Bounds on the spread of a 8a′ hole in cis-HOPO

HOPO is a chain H–O–P–O′ with dihedral angle τ (0° is cis), with z pointing from O to P and H in the yz plane on the +y side. It has O–H = 0.98 Å, O–P = 1.64 Å, O′–P = 1.49 Å, ∠HOP = 113°, ∠O′PO = 110° and τ = 0°. Ĥ is the Coulomb Hamiltonian of 18 electrons (14 more are frozen) in 11 orbitals: 7a′² 8a′² 9a′² 10a′² 11a′² 2a″² 12a′² 3a″² 13a′² of Hartree–Fock (RHF) in cc-pVDZ, and the lowest 2 of the 4 virtual combinations closest to the STO-3G space. Its rounded integrals define a finite-basis problem, not the continuum one. Energies are in eV, with totals counted from E(RHF) = −491.068 Eh. The Fock levels are 7a′ −38.26 (66% on O), 8a′ −35.99 (69% on O′), 9a′ −22.18 (44% on O), 10a′ −18.39 (44% on O), 11a′ −16.68 (42% on O), 2a″ −15.94 (71% on O), 12a′ −14.01 (61% on O′), 3a″ −13.22 (67% on O′), 13a′ −11.76 (46% on P), 4a″ 3.82 (70% on P) and 14a′ 10.53 (59% on P). Percentages are uncertified weights of orbitals on atoms and, below, of vectors in excitations i → a of the RHF determinant (only the largest are listed).

ψ is the lowest of 642 ¹A′ states (in Cs). An electron is suddenly removed from 8a′. Bound the probability F(t) that the ion is left less than t above ψ, from k Lanczos steps on the normalized hole state. Their diagonal and off-diagonal elements a_k and b_k are fixed by its first 2k energy moments (ψ comes from an untimed, verified diagonalization). Bounds are rounded outwards. Widths are taken from the printed bounds; other table entries, intermediate steps and diagnostics use unrounded values.

The 8a′ spin orbital has occupation 0.9997, and its hole spreads over 2760 ²A′ states with mean a₁ = 36.459, against Koopmans' 35.99. The variance, b₁² = 6.356², is 32% 8a′ 3a″ → 4a″, 12% 7a′ 3a″ → 4a″ and 8.2% 7a′ 13a′ → 14a′. By Cantelli, F(28) ≤ 6.356²/(6.356² + 8.459²) < 0.362 and F(52) ≥ 15.541²/(6.356² + 15.541²) ≈ 0.856.

With a₂ = 53.274 and b₂ = 14.196, the orthonormal polynomials at t = 40 are p₁ = 3.541/6.356 = 0.5571 and p₂ = (−13.274×0.5571 − 6.356)/14.196 = −0.9686. So a line at 40 can hold at most 1/(1 + 0.5571² + 0.9686²) ≈ 0.445. It does so when the Lanczos matrix is extended to 3×3 with the diagonal element 40 − 14.196×0.5571/(−0.9686) ≈ 48.2, which gives the rounded weights 0.5277 at 31.9, 0.4447 at 40 and 0.0276 at 66. By the Chebyshev–Markov–Stieltjes inequalities, its weight below t, without and with that line, encloses the true one: F(40) is in [0.527, 0.973]. No gap is needed.

The chain goes on with (a, b) = (62.7, 24.7), (63.8, 31.6), …, and 32 steps take 98 ms. The table bounds F(t), and its last row the most that any cell of a fine partition of the energy axis can hold:
t | k = 1 | k = 2 | k = 4 | k = 8 | k = 16 | k = 32
28 | [0, 0.362] | [0, 0.155] | [0, 0.094] | [0, 0.062] | [0.001, 0.045] | [0.002, 0.026]
32 | [0, 0.671] | [0, 0.539] | [0, 0.503] | [0.001, 0.400] | [0.016, 0.271] | [0.050, 0.159]
34 | [0, 0.870] | [0, 0.866] | [0.005, 0.835] | [0.017, 0.800] | [0.048, 0.712] | [0.075, 0.584]
36 | [0, 0.995] | [0.070, 0.953] | [0.169, 0.922] | [0.262, 0.900] | [0.392, 0.878] | [0.569, 0.848]
38 | [0.055, 1] | [0.324, 0.965] | [0.416, 0.946] | [0.549, 0.918] | [0.694, 0.894] | [0.764, 0.876]
40 | [0.236, 1] | [0.527, 0.973] | [0.585, 0.959] | [0.699, 0.929] | [0.791, 0.903] | [0.831, 0.887]
44 | [0.584, 1] | [0.728, 0.985] | [0.758, 0.976] | [0.819, 0.949] | [0.856, 0.923] | [0.871, 0.911]
52 | [0.856, 1] | [0.864, 1] | [0.890, 0.996] | [0.900, 0.993] | [0.914, 0.987] | [0.922, 0.983]
any one line | ≤ 1 | ≤ 0.94 | ≤ 0.86 | ≤ 0.81 | ≤ 0.75 | ≤ 0.68

Diagonalization (uncertified) finds the main lines 0.11 at 34.11 (12% 2a″² → 14a′), 0.11 at 34.26 (11% 8a′ hole), 0.15 at 34.45 (15% 8a′ hole) and 0.085 at 34.56 (14% 2a″² → 14a′). The widest interval left, at t = 34, is 0.11 eV from the line at 34.11. No line has half the weight, but 32 steps do not prove it.

For each hole, the same bounds on F at a window's two ends bound the weight in it:
hole | occupation | a₁ | b₁ | k | heaviest Ritz line | window | weight in it
7a′ | 0.999 | 38.38 | 6.41 | 32 | 0.720 at 36.61 | 35 to 39 | [0.504, 0.859]
8a′ | 1.000 | 36.46 | 6.36 | 32 | 0.673 at 34.57 | 33 to 37 | [0.440, 0.802]
9a′ | 0.998 | 22.23 | 5.48 | 32 | 0.572 at 20.42 | 18 to 22 | [0.646, 0.823]
10a′ | 0.999 | 18.68 | 6.05 | 32 | 0.619 at 16.20 | 14 to 18 | [0.749, 0.831]
11a′ | 0.997 | 16.99 | 5.84 | 32 | 0.791 at 14.74 | 13 to 17 | [0.789, 0.823]
2a″ | 0.993 | 16.10 | 5.86 | 32 | 0.870 at 14.33 | 12 to 16 | [0.879, 0.884]
12a′ | 0.997 | 14.42 | 5.66 | 32 | 0.869 at 12.60 | 11 to 15 | [0.869, 0.878]
3a″ | 0.981 | 13.88 | 5.88 | 32 | 0.898 at 12.14 | 10 to 14 | [0.897, 0.898]
13a′ | 0.992 | 12.01 | 5.12 | 32 | 0.916 at 10.76 | 9 to 13 | [0.932, 0.934]